The Hartree–Fock weight in thiopyrylium, from energy moments

Thiopyrylium, C₅H₅S⁺, is the planar ring S–CH–CH–CH–CH–CH, numbered 1 to 6 in that order. The ring atoms lie on a circle in the yz plane, with z pointing from its centre to S1 and numbers increasing from +z towards +y, and outside bonds are radial. Its bonds, and their symmetric copies, are S1–C2 = 1.69, C2–C3 = 1.39, C3–C4 = 1.40 and C–H = 1.09 Å. Ĥ is the Coulomb Hamiltonian of 6 π electrons (44 more are frozen) in 6 orbitals: π₁² π₂² π₃² of Hartree–Fock (RHF) in cc-pVDZ, and the 3 virtual π combinations closest to the STO-3G space. Its rounded integrals define a finite-basis problem, not the continuum one. Energies are in mEh, with totals counted from E(RHF) = −589.526 Eh. The Fock levels are π₁ −734 (33% on S1), π₂ −587 (40% on S1), π₃ −575 (28% each on C2 and C6), π₄ −97 (29% on C4), π₅ 9 (28% each on C3 and C5) and π₆ 198 (30% on C4). Percentages are uncertified weights of orbitals on atoms and, below, of vectors in excitations i → a of the RHF determinant (only the largest are listed).

ψ is the lowest of 95 ¹A₁ states (in C₂v), with energy E₀. Bound w = |⟨Φ|ψ⟩|², for the RHF determinant Φ, from its Lanczos coefficients a_k (diagonal) and b_k, which encode its energy moments, and a sharp floor under the second level. Bounds are rounded outwards. Widths are taken from the printed bounds; other table entries, intermediate steps and diagnostics use unrounded values.

As exceptions, (V/D)², the share of the variance and the share of the slack come from the printed numbers.

The second ¹A₁ level (72% π₂ → π₄), rounded down, is β = 214. A verified Cholesky factorization of Ĥ − β plus a rank-one term proves that only ψ lies below it (this step needs the whole matrix, and is not timed below). So w is Φ's whole weight below 214. These are the heaviest excitations in ψ, each with the norm V and mean energy D of its part of ĤΦ, and the first-order weight (V/D)² (all uncertified):
excitation | coupling V | energy D | (V/D)² | weight in ψ
π₂ π₃ → π₄ π₅ | 84 | 737 | 0.013 | 0.014
π₃² → π₅² | 78 | 695 | 0.013 | 0.012
π₂² → π₄² | 66 | 571 | 0.013 | 0.012
π₁ π₃ → π₅ π₆ | 73 | 1220 | 0.0036 | 0.0079
π₃² → π₄² | 63 | 572 | 0.012 | 0.0057

Their V² make up 58% of the variance, b₁² = 214.81². With a₁ = 0, Cantelli's inequality gives w ≥ 214²/(214² + 214.81²) ≈ 0.498. Next, a₂ = 800.70, so the Ritz values are 400.35 ∓ √(400.35² + 214.81²) = −53.99 and 854.69. As E₀ is below the first, averaging (Ĥ − 854.69)² in Φ gives w ≤ (214.81² + 854.69²)/908.68² ≈ 0.941 (Gauss). For the other side, the pivots of the Lanczos matrix minus β start from d₁ = −214, with d₂ = 800.70 − 214 + 214.81²/214 = 802.3. Closing the chain with a* = β + b₂²/d₂ = 214 + 342.97²/802.3 = 360.6 makes β an eigenvalue, with the levels −76, 214 and 1023.3 (Gauss–Radau) and the lowest eigenvector (1, −0.3537, 0.2779). No spectrum with these moments has less weight below β (Chebyshev–Markov–Stieltjes), so w ≥ 1/(1 + 0.3537² + 0.2779²) ≈ 0.831.

Repeating this for 8 steps (0.3 ms to find a_k and b_k), the lowest levels also enclose E₀ (Lehmann, Ritz). The last column uses the uncertified w = 0.91550:
k | a_k | b_k | d_k | a* | E₀ ≥ | E₀ ≤ | w ≥ | w ≤ | width/(1 − w)
1 | 0 | 215 | −214 | −2 | −215.7 | 0 | 0.498 | 1 | 5.9
2 | 801 | 343 | 802 | 361 | −76.0 | −53.9 | 0.831 | 0.941 | 1.3
3 | 1301 | 531 | 941 | 513 | −63.3 | −59.6 | 0.899 | 0.925 | 0.31
4 | 1462 | 788 | 949 | 869 | −61.7 | −60.6 | 0.9112 | 0.9199 | 0.10
5 | 1775 | 766 | 906 | 861 | −61.26 | −60.94 | 0.9145 | 0.9177 | 0.038
6 | 1436 | 696 | 575 | 1055 | −61.186 | −61.089 | 0.9152 | 0.9165 | 0.015
7 | 1473 | 586 | 418 | 1035 | −61.173 | −61.148 | 0.91542 | 0.91577 | 0.0041
8 | 1649 | 797 | 613 | 1248 | −61.1688 | −61.1616 | 0.91547 | 0.91559 | 0.0014

At k = 3, 63% of the slack is in the lower bound, whose spectrum puts 0.041 at 214. The true second level has 0.0062, and the heaviest excited levels have 0.011 at 512 (30% π₂ π₃ → π₄ π₅), 0.011 at 559 (18% π₃² → π₄²) and 0.0069 at 696 (22% π₁ π₃ → π₄ π₅), uncertified. Lowering β to 76 or −6 would leave w ≥ 0.850 or 0.628. Knowing E₀ = −61.17 would give Eckart's w ≥ 214/275.17 ≈ 0.777, and Gordon's w ≤ 1/(1 + (61.17/214.81)²) ≈ 0.925, and then [0.902, 0.919] at k = 2, [0.9135, 0.9166] at k = 3 and [0.91504, 0.91591] at k = 4.